Testing a 2-RDM bound against second-order perturbation theory: 6 electrons in 5 orbitals of the molecule CC(=O)NF with its C2–N bond stretched to 3.05 Å

The molecule C₂H₄FNO (SMILES CC(=O)NF, with its heavy atoms numbered from the left), with its C2–N bond stretched from 1.37 to 3.05 Å. Bond lengths in Å: C2–O 1.20; N–F 1.39. We keep 6 electrons in 5 localized RHF/6-31G orbitals, and freeze the other 34. Filled in the mean field: 1 = σ(N–F), 2 = sp(C2) + sp(N), 3 = sp(N). Empty: 4 = σ*(O–C2–N), 5 = σ*(N–F).

H = Σ h_pq E_pq + ½ Σ (pq|rs)(E_pq E_rs − δ_qr E_ps), where E_pq = a_p†a_q + b_p†b_q, and a and b annihilate up and down electrons. Our bounds are for this finite model, defined by these rounded integrals, with h_pq = h_qp, (pq|rs) = (qp|rs) = (rs|pq) and all others zero. Repulsion integrals under 8 were replaced by their mean field. All energies are in millihartree.
h11 = −3388, h22 = −2577, h33 = −3155, h44 = −1540, h55 = −2713, h12 = −162, h13 = −186, h14 = 69, h15 = −299, h23 = −145, h24 = −619, h25 = −37, h34 = −33, h35 = −94, h45 = −16
(11|11) = 817, (11|22) = 387, (11|33) = 456, (11|44) = 243, (11|55) = 700, (22|22) = 502, (22|33) = 482, (22|44) = 343, (22|55) = 455, (33|33) = 788, (33|44) = 294, (33|55) = 567, (44|44) = 455, (44|55) = 270, (55|55) = 712
(12|12) = 16, (13|13) = 21, (15|15) = 207, (23|23) = 44, (24|24) = 126, (25|25) = 27, (34|34) = 18, (35|35) = 57, (45|45) = 10
(11|12) = 37, (11|13) = 22, (11|14) = −32, (11|15) = −115, (11|23) = −8, (11|24) = 115, (11|25) = 25, (11|35) = 64, (11|45) = 24, (22|12) = 20, (22|15) = 97, (22|23) = 34, (22|24) = 110, (22|25) = 10, (22|34) = 21, (22|35) = −9, (33|13) = 15, (33|14) = −11, (33|15) = 135, (33|24) = 153, (33|25) = −18, (33|45) = −8, (44|14) = 15, (44|15) = 37, (44|23) = 15, (44|24) = −62, (44|34) = 12, (55|12) = 29, (55|13) = 19, (55|14) = −23, (55|24) = 148, (55|25) = 14, (55|35) = 37, (55|45) = 13
(12|24) = 16, (12|25) = 19, (12|45) = 10, (13|15) = 17, (13|35) = 31, (14|15) = 15, (14|24) = −8, (15|24) = 44, (15|35) = −11, (15|45) = −14, (23|24) = 9, (23|34) = 27, (23|35) = −13, (25|35) = 11, (25|45) = 14

To see why a bound on the energy E of the lowest singlet is loose, we weaken the correlation. Let F = Σ ε_p n_p, where ε is the diagonal of the Fock matrix, and replace H by F + λ(H − F). Does the bound get the energy right to second order in λ, and which conditions make it do so? The variational 2-RDM (two-electron reduced density matrix) lower bound, or bootstrap, is a semidefinite program. Its unknowns are the one- and two-body moments (expectation values), and it minimizes ⟨H⟩ under conditions that the true state meets. The moments that it finds, the minimizer, need not be those of any state. They can be taken real, and averaged over spin rotations. We start with the sum rules ⟨N⟩ = 6, ⟨E_pq N⟩ = 6⟨E_pq⟩ and ⟨S²⟩ = 0, and with ⟨O†O⟩ ≥ 0 for every O that removes two electrons (the P condition), adds two (Q) or moves one (G). At each step we try further conditions, shortlist them by their results, and from that list keep the cheapest that gains at least three quarters as much as the best, as λ → 0 when we aim at weak coupling and otherwise at λ = 1. But if we aim at weak coupling and some get the second order right, we keep the cheapest of those.

For orbital 1, say, n1 = E11, m1 = 2 − n1, S1 is its spin, and z1, s1 and d1 project on zero, single and double occupation. A configuration lists the number of electrons in each orbital. The upper bound comes from a trial state, here the lowest singlet eigenvector, at −11055.350. Its main configurations, with their weights rounded down, are 22200 90.4%, 20220 4.2%, 21210 2.3%, 02202 1.1%, 22110 0.46%, 11211 0.31%. Numbers are computed in floating point unless they are called proved. Proved bounds are rounded outwards. Unproved energies and gains can be off by 1 in their last digit, as we round them so that they add up. Working uses the printed numbers, an expectation value given without working uses the unrounded moments, and a 0 may be a small number rounded.

The ε_p = h_pp + Σ_i [2(pp|ii) − (pi|pi)], summed over filled i, are −922, −397, −556, 76 and 440. The mean-field determinant has ⟨H⟩ = −10995.
Second-order perturbation theory lowers the energy by λ² times the sum over excitations of a squared matrix element divided by the rise in F. That is 126²/946 ≈ 16.78 for 22→44, 207²/2724 ≈ 15.73 for 11→55, 4·44²/1835 ≈ 4.22 for 12→45, 57²/1992 ≈ 1.63 for 33→55, 27²/1674 ≈ 0.44 for 22→55, 18²/1264 ≈ 0.26 for 33→44, 2·15²/2360 ≈ 0.19 for 11→45, 2·11²/1833 ≈ 0.13 for 23→55 and 0.19 for the rest, which add up to 39.57.

At λ = 1, ½ and ¼, the lowest singlet's energy less the determinant's, divided by λ², is −60.350, −45.578 and −42.017. The gaps that P, Q and G leave, divided by λ², are 2.765, 1.047 and 0.596. Their limit as λ → 0 comes from another semidefinite program, for the first- and second-order changes in the moments, and is 0.339. It isn't zero, so P, Q and G get even the second-order energy wrong.

Step 1. We aim at weak coupling, and look at λ = ¼, with the lowest eigenvector there as the trial state. We show a few of the moments, rounded, in units of 10⁻⁵. We mostly pick ones that differ a lot from the trial state's, or that a test below depends on.
moment | meaning | trial state | minimizer
d5 | σ*(N–F) doubly occupied | 51 | 54
n5 | electrons in σ*(N–F) | 117 | 118
m1n4 | holes in σ(N–F) times electrons in σ*(O–C2–N) | 18 | 141
n4n5 | electrons in σ*(O–C2–N) times electrons in σ*(N–F) | 16 | 152
S4·S5 | spin correlation of σ*(O–C2–N) and σ*(N–F) | −1 | 8
E51² | a pair from σ(N–F) to σ*(N–F) | −4109 | −4144
E52² | a pair from orbital 2 to σ*(N–F) | −828 | −1216
Against the trial state, the minimizer changes the terms of H that move no electrons by +0.038. Among the others, it saves most on moving a pair from orbital 2 to σ*(N–F) (−0.026), then a pair from σ(N–F) to σ*(N–F) (−0.018), then two electrons from σ(N–F) and orbital 2 to σ*(O–C2–N) and σ*(N–F) (−0.014).
With K = n4 + n5 electrons excited, ⟨K(K − 1)⟩/⟨K⟩ would be 1 for double excitations alone. It is 0.99 in the trial state and 1.70 in the minimizer, whose excitations come in larger bunches.

To leading order, a double excitation's probability is the square of its amplitude, the moment that moves two electrons from given filled to given empty spin orbitals. So the sum of those squares, divided by half the number of excited electrons, should be at most 1 to that order. It is 0.991 in the trial state and 1.003 in the minimizer, which gets more amplitude than it pays for in excited electrons.

To find the numbered tests, we scan thousands of simple inequalities at the minimizer, and pick a few that it breaks, favouring short ones with a large estimated gain.

(1) An odd number of electrons in σ(N–F) leaves a net spin. With Y = m1 − 1 and T = S1 + 2 S5, Y + 2Tz is odd, so its square is at least 1, and averaging over rotations gives 3Y² + 4T² ≥ 3.
⟨Y²⟩ = ⟨1 − m1 + 2 z1⟩ = 100000 − 107 + 2(44) = 99981
⟨T²⟩ = ⟨¾ s1 + 3 s5 + 4 S1·S5⟩ = ¾(19) + 3(10) + 4(−10) = 4.25
⟨3Y² + 4T² − 3⟩ = 3(99981) + 4(4.25) − 300000 = −40, which is impossible. The trial state gives 7.3.

(2) W = 3 S1·S5 − S4·S5 vanishes unless σ*(N–F) has an unpaired electron. If only orbital 1 has one too, W ≥ −9/4, and if only 4 has, W ≥ −¼. If both have, W is ½ in the quartet and −½ ± ½√13 in the doublets. So, rounding down, W ≥ −(19/8) s5.
⟨(19/8) s5 + 3 S1·S5 − S4·S5⟩ = (19/8)(10) + 3(−10) − 8 = −14.25, which is impossible. The trial state gives 3.9.

Erdahl's T1 condition is ⟨O†O + OO†⟩ ≥ 0 for any sum O of products of three annihilators. The three-body terms cancel. T2 is like T1, but for products of a creator followed by two annihilators. T2′ extends T2 by letting each of its two squares add its own single annihilators, on any of the same orbitals, to O. Braces limit O to some orbitals. Three sets in braces give the orbitals for each of O's three factors. Doublet or quartet limits O to that spin. We can ask that a few orbitals have a positive reduced density matrix, with only the electron numbers and spins that the other orbitals can complete. Its higher moments are new unknowns, shared with any other condition on those orbitals.
A condition's cost is its number of Lagrange multipliers: one for an equation or inequality, and r(r + 1)/2 for each spin block with r rows, which makes 1000 for P, Q and G.
Several candidates are chosen in advance, with each factor on all the filled or all the empty orbitals. They include two blocks of T2′ that we already expect, together, to get the second order right. To search for good orbitals for another condition, we estimate the gains of many choices at the λ that we look at, solve with up to three of the most promising, and list the best at that λ. Other candidates may just take the orbitals of a numbered test. In all we solve with 17 conditions, and list 13.
condition | cost | gap/λ² at 1 | at ½ | at ¼ | as λ → 0
(1) for every choice of orbitals | 20 | 2.765 | 0.973 | 0.490 | 0.249
quartet T1 | 55 | 2.765 | 1.047 | 0.596 | 0.339
T1 on {1,2,3}{4,5}{4,5} | 84 | 2.722 | 0.941 | 0.454 | 0.257
T2 on {1,2,3}†{4,5}{4,5} | 84 | 2.765 | 1.047 | 0.596 | 0.339
density matrix of {1,4,5} | 91 | 2.041 | 0.520 | 0.239 | 0.137
T2 on {4,5}†{1,2}{4,5} | 172 | 2.681 | 0.739 | 0.291 | 0.149
T2′ on {1,2}†{2}{2,4,5} | 181 | 2.755 | 0.847 | 0.384 | 0.227
T2′ on {5}†{1,2}{1,4,5} | 205 | 2.629 | 0.665 | 0.346 | 0.224
doublet T1 on {1,2,4,5} | 210 | 1.920 | 0.569 | 0.310 | 0.207
T2′ on {1,2,3}†{4,5}{4,5} | 259 | 2.672 | 0.882 | 0.359 | 0.033
T2 on {4,5}†{1,2,3}{4,5} | 378 | 2.625 | 0.702 | 0.278 | 0.138
T2′ on {4,5}†{1,2,3}{1,2,3} | 427 | 2.707 | 0.869 | 0.376 | 0.068
T2′ on {1,2,3}†{4,5}{4,5} plus T2′ on {4,5}†{1,2,3}{1,2,3} | 686 | 2.640 | 0.767 | 0.306 | 0.000
The cheapest that gets the second order right, to these digits, is T2′ on {1,2,3}†{4,5}{4,5} plus T2′ on {4,5}†{1,2,3}{1,2,3}. We keep T2′ on {1,2,3}†{4,5}{4,5} plus T2′ on {4,5}†{1,2,3}{1,2,3}.

Step 2. We aim at full strength, and look at λ = 1. The unit is now 10⁻⁴.
moment | meaning | trial state | minimizer
d5 | σ*(N–F) doubly occupied | 162 | 179
m2n5 | holes in orbital 2 times electrons in σ*(N–F) | 99 | 524
n4n5 | electrons in σ*(O–C2–N) times electrons in σ*(N–F) | 94 | 592
S2·S5 | spin correlation of orbital 2 and σ*(N–F) | 4 | 20
E51² | a pair from σ(N–F) to σ*(N–F) | −2250 | −2337
Against the trial state, the minimizer changes the terms of H that move no electrons by +3.62. Among the others, it saves most on moving a pair from σ(N–F) to σ*(N–F) (−1.79), then two electrons from σ(N–F) and orbital 2 to σ*(O–C2–N) and σ*(N–F) (−1.34), then an electron from orbital 2 to σ*(O–C2–N) (−0.75).
⟨K(K − 1)⟩/⟨K⟩ is 1.46, against 0.89 in the trial state.

(3) The spin of orbital 2 can couple to σ*(N–F) only while that holds one electron, and S2·S5 is −¾ in a singlet and ¼ in a triplet. So S2·S5 ≤ ¼ s5.
⟨¼ s5 − S2·S5⟩ = ¼(50) − 20 = −7.5, which is impossible. The trial state gives 7.9.

(4) This tests the amplitude for moving a pair from orbital 2 to σ*(O–C2–N) with the T2 operators u = E54a4, v = E54a2 and w = E52a2, writing (u,v) for ⟨u†v + vu†⟩.
(u,u) = ⟨½ n5 + d4 − ½ n4n5⟩ = ½(407) + 501 − ½(592) = 408.5
(v,v) = ⟨n4 − ½ m2n4 + ½ m2n5 − ½ n4n5 − 2 S4·S5⟩ = 1337 − ½(2178) + ½(524) − ½(592) − 2(−23) = 260
(w,w) = ⟨1 − m2 − ½ n5 + z2 + ½ m2n5⟩ = 10000 − 1227 − ½(407) + 459 + ½(524) = 9290.5
(u,v) = ⟨½ E42n4 − ½ E42n5 − ½ E52E45⟩ = ½(535) − ½(−30) − ½(−35) = 300
(u,w) = ⟨½ E42²⟩ = ½(−4047) = −2023.5
(v,w) = ⟨½ E42 − ½ E42m2 + ½ E52E45⟩ = ½(−1592) − ½(485) + ½(−35) = −1056
For O = 6u − 2v + w, (O,O) = 36(408.5) + 4(260) + 9290.5 − 24(300) + 12(−2023.5) − 4(−1056) = −2221.5, which is impossible. The trial state gives 5709. Mixing in 2221.5/7930.5 ≈ 28% of the trial state would repair it, so alone it can close at most that much of the gap.

We solve with 14 conditions, and list 8.
condition | cost | gap/λ² at 1 | at ½ | at ¼ | as λ → 0
(4) alone | 1 | 2.560 | 0.767 | 0.306 | 0.000
density matrix of {2,5} | 15 | 2.621 | 0.764 | 0.306 | 0.000
T2 on {2,4} | 39 | 2.639 | 0.767 | 0.306 | 0.000
T1 on {1,2,3}{4,5}{4,5} | 84 | 2.633 | 0.722 | 0.251 | 0.000
density matrix of {2,4,5} | 91 | 1.947 | 0.375 | 0.116 | 0.000
T1 on {1,2,3}{1,2,3}{4,5} | 192 | 2.598 | 0.714 | 0.229 | 0.000
T1 on {1,2,4,5} | 220 | 1.784 | 0.329 | 0.113 | 0.000
T2 on {4,5}†{1,2,3}{4,5} | 378 | 2.577 | 0.605 | 0.192 | 0.000
We keep the density matrix of {2,4,5}.

Step 3. We aim at full strength, and look at λ = 1.
moment | meaning | trial state | minimizer
m1n4 | holes in σ(N–F) times electrons in σ*(O–C2–N) | 108 | 256
m2n5 | holes in orbital 2 times electrons in σ*(N–F) | 99 | 237
n4n5 | electrons in σ*(O–C2–N) times electrons in σ*(N–F) | 94 | 289
E51 | an electron from σ(N–F) to σ*(N–F) | 489 | 472
E41E52 | electrons from σ(N–F) to σ*(O–C2–N) and from orbital 2 to σ*(N–F) | 322 | 70
Against the trial state, the minimizer changes the terms of H that move no electrons by +4.07. Among the others, it saves most on moving two electrons from σ(N–F) and orbital 2 to σ*(O–C2–N) and σ*(N–F) (−1.63), then an electron from σ(N–F) to σ*(N–F) (−1.02), then a pair from σ(N–F) to σ*(N–F) (−0.95).
⟨K(K − 1)⟩/⟨K⟩ is 1.10, against 0.89 in the trial state.

condition | cost | gap/λ² at 1 | at ½ | at ¼ | as λ → 0
quartet T1 | 55 | 1.947 | 0.375 | 0.116 | 0.000
T1 on {1,2,3}{4,5}{4,5} | 84 | 1.892 | 0.375 | 0.116 | 0.000
T1 on {1,2,3}{1,2,3}{4,5} | 192 | 1.901 | 0.373 | 0.115 | 0.000
density matrices of {1,2,5}, {1,3,5} and {1,4,5} | 273 | 1.450 | 0.274 | 0.081 | 0.000
T2 on {4,5}†{1,2,3}{4,5} | 378 | 1.818 | 0.373 | 0.115 | 0.000
T1 on {2,4}{1,2,3,5}{1,3,4,5} | 573 | 0.996 | 0.232 | 0.077 | 0.000
We keep T1 on {2,4}{1,2,3,5}{1,3,4,5}.

Step 4. We aim at full strength, and look at λ = 1.
moment | meaning | trial state | minimizer
m1n4 | holes in σ(N–F) times electrons in σ*(O–C2–N) | 108 | 163
m3n4 | holes in sp(N) times electrons in σ*(O–C2–N) | 120 | 174
n4n5 | electrons in σ*(O–C2–N) times electrons in σ*(N–F) | 94 | 176
E51 | an electron from σ(N–F) to σ*(N–F) | 489 | 488
E53² | a pair from sp(N) to σ*(N–F) | −811 | −914
Against the trial state, the minimizer changes the terms of H that move no electrons by +2.30. Among the others, it saves most on moving a pair from sp(N) to σ*(N–F) (−0.59), then an electron from σ(N–F) to σ*(N–F) (−0.58), then a pair from σ(N–F) to σ*(N–F) (−0.54).

condition | cost | gap/λ² at 1 | at ½ | at ¼ | as λ → 0
T2 on {4,5}†{1,2,3}{4,5} | 378 | 0.996 | 0.231 | 0.074 | 0.000
quartet T2 on {1,2,3,5}†{1,3,4,5}{2,3,4,5} | 820 | 0.331 | 0.044 | 0.011 | 0.000
T2 on {1,2,3}†{1,2,3}{4,5} | 837 | 0.960 | 0.225 | 0.073 | 0.000
all of T1 | 875 | 0.539 | 0.075 | 0.021 | 0.000
We keep quartet T2 on {1,2,3,5}†{1,3,4,5}{2,3,4,5}.

At λ = 1 the gap is now 0.331, and the error in the second-order energy has gone from 0.339 to 0.000. Leaving out each addition in turn would lose 0.000, 0.000, 0.111 and 0.665 at λ = 1. For comparison, P, Q and G would leave 0.615 with all of T1 at a cost of 875, or 0.035 with all of T2′ at a cost of 10455.

For the conditions that we kept, the Lagrange multipliers write H as a constant plus terms with nonnegative expectation values (a sum-of-squares certificate, too long to print). Rounding them and the trial state, checking in exact arithmetic and rounding the result outwards proves −11055.682 ≤ E ≤ −11055.349.
Evaluating the certificate in the trial state shows where the remaining gap is, rounded so as to add up: 0.028 in P, 0.034 in Q, 0.115 in G, 0.036 in T1 on {2,4}{1,2,3,5}{1,3,4,5} and 0.118 in quartet T2 on {1,2,3,5}†{1,3,4,5}{2,3,4,5}. The other conditions have under 0.001 each.